Enclosing the natural occupation numbers of HPSe

HPSe lies in the yz plane, with z pointing from P to Se and H on the +y side. It has P–H = 1.45 Å, P–Se = 2.09 Å and ∠HPSe = 101°. Ĥ is the Coulomb Hamiltonian of 12 electrons (38 more are frozen) in 9 orbitals: 15a′² 16a′² 17a′² 18a′² 6a″² 19a′² of Hartree–Fock (RHF) in cc-pVDZ, and the 3 virtual combinations closest to the STO-3G space. Its rounded integrals define a finite-basis problem, not the continuum one. Energies are in mEh, with totals counted from E(RHF) = −2741.115 Eh. The Fock levels are 15a′ −955 (59% on Se), 16a′ −741 (44% on P), 17a′ −515 (44% on P), 18a′ −428 (53% on P), 6a″ −380 (62% on Se), 19a′ −332 (80% on Se), 7a″ 49 (62% on P), 20a′ 295 (56% on P) and 21a′ 392 (54% on P). Percentages are uncertified weights of orbitals on atoms and, below, of vectors in excitations i → a of the RHF determinant (only the largest are listed).

ψ is the lowest of 1316 ¹A′ states (in Cs), and n₁ ≥ … ≥ n₉ are the eigenvalues of its spin-summed one-electron density matrix. Given sharp floors L under its energy and β under the next level, bound them from the energies E and occupations of trial states φ: configuration interaction truncated by excitation rank. Bounds are rounded outwards. Widths are taken from the printed bounds; other table entries, intermediate steps and diagnostics use unrounded values.

As an exception, sums of occupations come from their rounded bounds. The margin (±) from Weyl's inequality is rounded up.

The second ¹A′ level (78% 6a″ → 7a″), rounded down, is β = 170. A verified Cholesky factorization of Ĥ − β plus a rank-one term proves that only ψ lies below it (this step needs the whole matrix, and is not timed below). A converged Temple bound gives L ≈ −71.7441. By Eckart, the angle between φ and ψ has sin²θ ≤ (E − L)/(β − L). Half of any orbital's occupation is a probability, sin²α, and no measurement separates two states by more than their angle, so α moves by at most θ. By min–max this holds for each n_k.

CISD lies 4.1684 above L, so θ ≤ arcsin √(4.1684/241.744) ≈ 0.1317. Its n₇ = 0.0789 has α = 0.1999, so ψ's lies between 2 sin²(0.1999 − θ) and 2 sin²(0.1999 + θ), in [0.009, 0.213]. Its n₆ = 1.9289 has α = 1.3811, so ψ's lies between 2 sin²(1.3811 − θ) and 2 sin²(1.3811 + θ), in [1.800, 1.994]. Weyl's inequality with the trace distance gives only n₇ = 0.0789 ± 0.263, which does not even prove it positive. The last column divides by the uncertified true n₇ = 0.0943.
φ | dimension | ms to find φ | E − L | θ ≤ | true θ (uncertified) | n₆ of φ | of ψ | n₇ of φ | of ψ | width/n₇
RHF | 1 | <0.1 | 71.7 | 0.577 | 0.28 | 2 | [1.406, 2] | 0 | [0, 0.594] | 6.3
CISD | 106 | 1 | 4.17 | 0.132 | 0.053 | 1.9289 | [1.800, 1.994] | 0.0789 | [0.009, 0.213] | 2.2
CISDT | 396 | 10 | 2.94 | 0.111 | 0.043 | 1.9257 | [1.820, 1.987] | 0.0833 | [0.017, 0.194] | 1.9
CISDTQ | 891 | 99 | 0.0891 | 0.0192 | 0.0061 | 1.9157 | [1.899, 1.931] | 0.0938 | [0.078, 0.111] | 0.35
CISDTQ5 | 1216 | 200 | 0.0261 | 0.0104 | 0.0031 | 1.9154 | [1.906, 1.924] | 0.0941 | [0.085, 0.104] | 0.20

With CISDTQ5's θ ≤ 0.0104:
occupation | φ's natural orbital | in φ | α | in ψ
n₁ | 61% 15a′ | 1.9979 | 1.5381 | [1.9962, 1.9991]
n₂ | 52% 19a′ | 1.9974 | 1.5348 | [1.9956, 1.9987]
n₃ | 66% 16a′ | 1.9875 | 1.4918 | [1.9840, 1.9906]
n₄ | 51% 17a′ | 1.9746 | 1.4579 | [1.9697, 1.9791]
n₅ | 62% 18a′ | 1.9702 | 1.4485 | [1.964, 1.976]
n₆ | 100% 6a″ | 1.9154 | 1.3637 | [1.906, 1.924]
n₇ | 100% 7a″ | 0.0941 | 0.2187 | [0.085, 0.104]
n₈ | 100% 20a′ | 0.0341 | 0.1309 | [0.028, 0.040]
n₉ | 100% 21a′ | 0.0287 | 0.1201 | [0.0239, 0.0339]

The weak occupations, from n₇ on, add up to [0.136, 0.178], while 12 less the others gives [0.132, 0.185]. Between 0.02 and 1.98, a common rule for choosing active orbitals, lie n₄ to n₉, and provably no others. Lowering L by 0.1 would widen n₇ to [0.075, 0.115], by 1 to [0.046, 0.157] and by 10 to [0.0006, 0.3320].

Varying ∠HPSe, with new orbitals, CISDTQ5 gives:
∠HPSe | E − L | β − L | θ ≤ | n₆ of φ | of ψ | n₇ of φ | of ψ
90° | 0.0282 | 244 | 0.0108 | 1.9140 (6a″) | [1.905, 1.923] | 0.0951 (7a″) | [0.086, 0.105]
101° | 0.0261 | 242 | 0.0104 | 1.9154 (6a″) | [1.906, 1.924] | 0.0941 (7a″) | [0.085, 0.104]
120° | 0.0254 | 238 | 0.0104 | 1.9183 (6a″) | [1.909, 1.927] | 0.0928 (7a″) | [0.084, 0.102]
140° | 0.0279 | 210 | 0.0116 | 1.9203 (6a″) | [1.911, 1.930] | 0.0934 (7a″) | [0.083, 0.104]
160° | 0.0318 | 139 | 0.0152 | 1.9208 (6a″) | [1.908, 1.933] | 0.0963 (7a″) | [0.083, 0.110]